Ising model on the layered tetragonal lattice, with J₁, J₂, J₃, J₆ and h

The infinite layered tetragonal lattice consists of the integer points (x, y, z), with metric R² = 2x² + 2y² + 3z². Each site has a spin σ = ±1, and H = Σ J σᵢσⱼ − Σ h σᵢ, counting each pair once, with couplings labelled by symmetry class.

class | R² | example | pairs per site
1 | 2 | (0,0,0) to (1,0,0) | 2
2 | 3 | (0,0,0) to (0,0,1) | 1
3 | 4 | (0,0,0) to (1,1,0) | 2
6 | 8 | (0,0,0) to (2,0,0) | 2

Bound the ground-state energy per site, E₀, for (J₁, J₂, J₃, J₆, h) = (3, 2, 1, 1, 21), (−8, 5, 5, 4, 19), (8, 5, 5, 1, 24), (5, 4, 3, 1, 31), (4, −3, 2, 1, 3) and (6, −5, 4, 3, 1).

With spatial averages M = ⟨σ⟩ and C = ⟨σᵢσⱼ⟩, the energy per site is E = 2J₁C₁ + J₂C₂ + 2J₃C₃ + 2J₆C₆ − hM. An inequality that holds in every state of a small cluster can be averaged over all the cluster's symmetry images. That makes it a linear constraint on these moments in any configuration, periodic or not. Below, a, b, c, … are the values on a cluster's sites, in order, and brackets give the classes of their pairs. Each step adds a constraint that the last optimum violates, and minimizes E again. The steps were picked from a wider search, with the final certificate known.

For (3, 2, 1, 1, 21), E = −21M + 6C₁ + 2C₂ + 2C₃ + 2C₆. Term by term, E ≥ −33 at the moments (M, C₁, C₂, C₃, C₆) = (1, −1, −1, −1, −1).
On the pair a (0,0,0), b (1,0,0) [in class 1], L₁ = ⟨(1−a)(1−b)⟩ = 1 − 2M + C₁ ≥ 0. It was −2 at the last optimum; now linear programming gives E ≥ −21 at (1, 1, −1, −1, −1).
On (0,0,0), (2,0,0) [in class 6], L₂ = ⟨(1−a)(1−b)⟩ = 1 − 2M + C₆ ≥ 0. It was −2; now E ≥ −17 at (1, 1, −1, −1, 1).
On (0,0,0), (1,1,0) [in class 3], L₃ = ⟨(1−a)(1−b)⟩ = 1 − 2M + C₃ ≥ 0. It was −2; now E ≥ −13 at (1, 1, −1, 1, 1).
On (0,0,0), (0,0,1) [in class 2], L₄ = ⟨(1−a)(1−b)⟩ = 1 − 2M + C₂ ≥ 0. It was −2; now E ≥ −12 at (0, −1, −1, −1, −1).
On the right triangle a (0,0,0), b (2,0,0), c (1,1,0) [ac, bc in class 3; ab in 6], ⟨(a+b+c)²⟩ = 3 + 4C₃ + 2C₆ ≥ 1, as the sum is odd, so L₅ = 1 + 2C₃ + C₆ ≥ 0. It was −2; now E ≥ −11 at (1/3, −1/3, −1/3, −1/3, −1/3).
On the square a (0,−1,0), b (−1,0,0), c (1,0,0), d (0,1,0) [ab, ac, bd, cd in 3; ad, bc in 6], ⟨(a+b+c+d−1)²⟩ = 5 − 8M + 8C₃ + 4C₆ ≥ 1, so L₆ = 1 − 2M + 2C₃ + C₆ ≥ 0. It was −2/3; now E ≥ −21/2 at (1/2, 0, 0, 0, 0).
On the centred square a (0,−1,0), b (−1,0,0), c (0,0,0), d (1,0,0), e (0,1,0) [ac, bc, cd, ce in 1; ab, ad, be, de in 3; ae, bd in 6], ⟨(a+b+c+d+e−2)²⟩ = 9 − 20M + 8C₁ + 8C₃ + 4C₆ ≥ 1, so L₇ = 2 − 5M + 2C₁ + 2C₃ + C₆ ≥ 0. It was −1/2; now E ≥ −51/5 at (3/5, 1/5, 1/5, 1/5, 1/5).
The certificate is E + 51/5 = (24/5)L₁ + (7/5)L₂ + (4/5)L₃ + 2L₄ + (3/5)L₇, in which no term is negative. From above, a search of periodic cells suggests σ = −1 only where x + 2y − z ≡ 0 mod 5 (5-site cell). Per cell 4 of 10, 2 of 5, 4 of 10 and 4 of 10 pairs are antiparallel, which matches the optimum, so E₀ = −51/5.
Relative to the ordering energy (a uniformly random configuration’s energy minus this one’s), 51/5, the gap went 224%, 106%, 67%, 27%, 18%, 7.8%, 2.9%, 0, and dropping one constraint reopens it to 47% (L₁), 27% (L₂), 7.8% (L₃), 27% (L₄) or 2.9% (L₇). For general couplings the multipliers are (2J₁ − 4J₂ − 8J₃ − 8J₆ + 2h)/5 on L₁, (6J₆ + h − 4J₁ − 2J₂ − 4J₃)/5 on L₂, (2J₃ + 2h − 8J₁ − 4J₂ − 8J₆)/5 on L₃, J₂ on L₄ and (4J₁ + 2J₂ + 4J₃ + 4J₆ − h)/5 on L₇. Varying h alone, the proof holds for 19 ≤ h ≤ 24. Below 19 the structure is beaten by σ = −1 only where x + y − z ≡ 0 mod 3 (3-site cell), with moments (1/3, −1/3, −1/3, 1/3, −1/3). Above 24 it is beaten by σ = +1 everywhere, with moments (1, 1, 1, 1, 1).

For (−8, 5, 5, 4, 19), E = −19M − 16C₁ + 5C₂ + 10C₃ + 8C₆. With L₁ to L₇, E ≥ −29 at (0, 1, −1, 0, −1).
On (0,0,0), (1,0,0), (2,0,0) [ab, bc in 1; ac in 6], (a−b+c)² ≥ 1 gives L₈ = 1 − 2C₁ + C₆ ≥ 0. It was −2; now E ≥ −23 at (0, 1, −1, −1, 1).
On (0,0,0), (1,0,0), (0,1,0) [ab, ac in 1; bc in 3], (b+c−a)² ≥ 1 gives L₉ = 1 − 2C₁ + C₃ ≥ 0. It was −2; now E ≥ −35/2 at (1/2, 1/2, 0, 0, 0).
On a (−1,0,0), b (0,0,0), c (1,0,0), d (0,1,0) [ab, bc, bd in 1; ad, cd in 3; ac in 6], ⟨(a−b+c+d−1)²⟩ = 5 − 4M − 6C₁ + 4C₃ + 2C₆ ≥ 1, so L₁₀ = 2 − 2M − 3C₁ + 2C₃ + C₆ ≥ 0. It was −1/2; now E ≥ −49/3 at (0, 1/3, −1, −1/3, −1/3).
On the sites of L₇, ⟨(a+b−c+d+e)²⟩ = 5 − 8C₁ + 8C₃ + 4C₆ ≥ 1, so L₁₁ = 1 − 2C₁ + 2C₃ + C₆ ≥ 0. It was −2/3; now E ≥ −16 at (1/3, 1/3, −1/3, 0, −1/3).
The certificate is E + 16 = 5L₄ + (3/2)L₆ + 3L₈ + 3L₁₀ + (1/2)L₁₁. Take σ = −1 only where 3x + 2y + 6z ≡ 0, 1, 3, 10 mod 12 (12-site cell). Per cell 8 of 24, 8 of 12, 12 of 24 and 16 of 24 pairs are antiparallel, which matches the optimum, so E₀ = −16.
Relative to the ordering energy, 16, the gap went 81%, 44%, 9.4%, 2.1%, 0, and dropping one constraint reopens it to 38% (L₄), 19% (L₈), 9.4% (L₁₀) or 2.1% (L₁₁). Dropping just L₆ costs nothing. As M = 1/3 − (1/6)L₆ − (1/3)L₁₀ + (1/2)L₁₁, any configuration within ε of E₀ has 1/3 − (1/9)ε ≤ M ≤ 1/3 + ε.

For (8, 5, 5, 1, 24), E = −24M + 16C₁ + 5C₂ + 10C₃ + 2C₆. With L₁ to L₁₁, E ≥ −121/5 at (−1/5, −1, −1, −1, 1).
On the sites of L₁₀, ⟨(a+b+c+d−1)²⟩ = 5 − 8M + 6C₁ + 4C₃ + 2C₆ ≥ 1, so L₁₂ = 2 − 4M + 3C₁ + 2C₃ + C₆ ≥ 0. It was −6/5; now E ≥ −19 at (0, −1, −1, 0, 1).
On the square a (0,0,0), b (1,0,0), c (0,1,0), d (1,1,0) [ab, ac, bd, cd in 1; ad, bc in 3], ⟨(a+b+c+d−1)²⟩ = 5 − 8M + 8C₁ + 4C₃ ≥ 1, so L₁₃ = 1 − 2M + 2C₁ + C₃ ≥ 0. It was −1; now E ≥ −43/3 at (0, −1/3, −1, −1/3, −1/3).
On the sites of L₇, ⟨(a+b+c+d+e)²⟩ = 5 + 8C₁ + 8C₃ + 4C₆ ≥ 1, so L₁₄ = 1 + 2C₁ + 2C₃ + C₆ ≥ 0. It was −2/3; now E ≥ −67/5 at (1/5, −1/5, −3/5, −1/5, −1/5).
The certificate is E + 67/5 = 5L₄ + (2/5)L₇ + 6L₁₃ + (8/5)L₁₄. Take σ = −1 only where x + 2y − z ≡ 0, 2 mod 5 (5-site cell). Per cell 6 of 10, 4 of 5, 6 of 10 and 6 of 10 pairs are antiparallel, which matches the optimum, so E₀ = −67/5.
Relative to the ordering energy, 67/5, the gap went 81%, 42%, 7.0%, 0, and dropping one constraint reopens it to 19% (L₄), 42% (L₁₃) or 7.0% (L₁₄). Dropping just L₇ costs nothing. The simpler choice of σ = −1 only where y + z ≡ 0 mod 2 (2-site cell) has moments (0, 0, −1, −1, 1), so the certificate's nonzero term is L₇ = 1, and it lies (2/5)·1 = 2/5 above the lower bound.

For (5, 4, 3, 1, 31), E = −31M + 10C₁ + 4C₂ + 6C₃ + 2C₆. With L₁ to L₁₄, E ≥ −29/2 at (1/2, 0, 0, 0, 1/2).
The certificate is E + 29/2 = (9/2)L₁ + (5/4)L₃ + 4L₄ + 2L₇ + (3/4)L₁₃. Take σ = −1 only where 2x + y + 2z ≡ 0 mod 4 (4-site cell). Per cell 4 of 8, 2 of 4, 4 of 8 and 2 of 8 pairs are antiparallel, which matches the optimum, so E₀ = −29/2.
Relative to the ordering energy, 29/2, dropping one constraint reopens the gap to 31% (L₁), 3.4% (L₃), 31% (L₄), 6.9% (L₇) or 3.4% (L₁₃). For general couplings the multipliers are (h − 2J₂ − 4J₃ − 2J₆)/2 on L₁, (4J₃ + h − 4J₁ − 2J₂ − 10J₆)/4 on L₃, J₂ on L₄, 2J₆ on L₇ and (4J₁ + 2J₂ + 4J₃ − 6J₆ − h)/4 on L₁₃. Varying J₆ alone, the proof holds for 0 ≤ J₆ ≤ 3/2. Below 0 the structure is beaten by σ = −1 only at (0,0,0), with periods (1,1,1), (1,−1,1), (−1,1,1) (4-site cell), with moments (1/2, 0, 0, 0, 1). Above 3/2 it is beaten by σ = −1 only where x + y − z ≡ 0 mod 3 (3-site cell), with moments (1/3, −1/3, −1/3, 1/3, −1/3).

For (4, −3, 2, 1, 3), E = −3M + 8C₁ − 3C₂ + 4C₃ + 2C₆. With L₁ to L₁₄, E ≥ −9 at (0, −1, 1, 1, −1).
On the sites of L₈, (a+b+c)² ≥ 1 gives L₁₅ = 1 + 2C₁ + C₆ ≥ 0. It was −2; now E ≥ −15/2 at (−1/2, −1, 1, 0, 1).
On the sites of L₉, (a+b+c)² ≥ 1 gives L₁₆ = 1 + 2C₁ + C₃ ≥ 0. It was −1; now E ≥ −7 at (0, −1/2, 1, 0, 0).
The certificate is E + 7 = (3/2)L₁₃ + L₁₄ + L₁₅ + (1/2)L₁₆ + 3(1 − C₂). Take σ = −1 only where 2x + y ≡ 0, 1 mod 4 (4-site cell). Per cell 6 of 8, 0 of 4, 4 of 8 and 4 of 8 pairs are antiparallel, which matches the optimum, so E₀ = −7.
Relative to the ordering energy, 7, the gap went 29%, 7.1%, 0, and dropping one constraint reopens it to 5.4% (L₁₃), 9.5% (L₁₄), 29% (L₁₅) or 7.1% (L₁₆). The simpler choice of σ = −1 only where x − y ≡ 0 mod 3 (3-site cell) has moments (1/3, −1/3, 1, 1/3, −1/3), so the certificate's nonzero terms are L₁₄ = 2/3 and L₁₆ = 2/3, and it lies 2/3 + (1/2)·(2/3) = 1 above the lower bound.

For (6, −5, 4, 3, 1), E = −M + 12C₁ − 5C₂ + 8C₃ + 6C₆. With L₁ to L₁₆, E ≥ −56/5 at (1/5, −1/5, 1, 0, −3/5).
On a (0,0,0), b (1,0,0), c (2,0,0), d (0,1,0), e (1,1,0), f (2,1,0), g (1,2,0), add these lines, whose means follow the arrows:
  −(a + b + c + d + e + f) → −6M
  ab + ad + bc + be + cf + de + ef → 7C₁
  ae + bd + bf + ce → 4C₃
  2ac + df → 3C₆
  af + cd − (ag + cg) → 0, in a further class 7, with R² = 10
Over 2⁷ states the least sum is −4, so L₁₇ = 4 − 6M + 7C₁ + 4C₃ + 3C₆ ≥ 0. It was −2/5; now E ≥ −78/7 at (1/7, −1/7, 1, 0, −5/7).
The certificate is E + 78/7 = (1/14)L₂ + (26/7)L₁₄ + (25/14)L₁₅ + (1/7)L₁₇ + 5(1 − C₂). Take σ = −1 only where 6x − y ≡ 0, 1, 4, 5, 8, 11 mod 14 (14-site cell). Per cell 16 of 28, 0 of 14, 14 of 28 and 24 of 28 pairs are antiparallel, which matches the optimum, so E₀ = −78/7.
Relative to the ordering energy, 78/7, the gap went 0.51%, 0, and dropping one constraint reopens it to 22% (L₁₄), 32% (L₁₅) or 0.51% (L₁₇). Dropping just L₂ costs nothing. As C₁ = −1/7 − (3/7)L₂ − (2/7)L₁₄ + (2/7)L₁₅ + (1/7)L₁₇, any configuration within ε of E₀ has −1/7 − 6ε ≤ C₁ ≤ −1/7 + ε.

The searches whose results were kept took 1 s.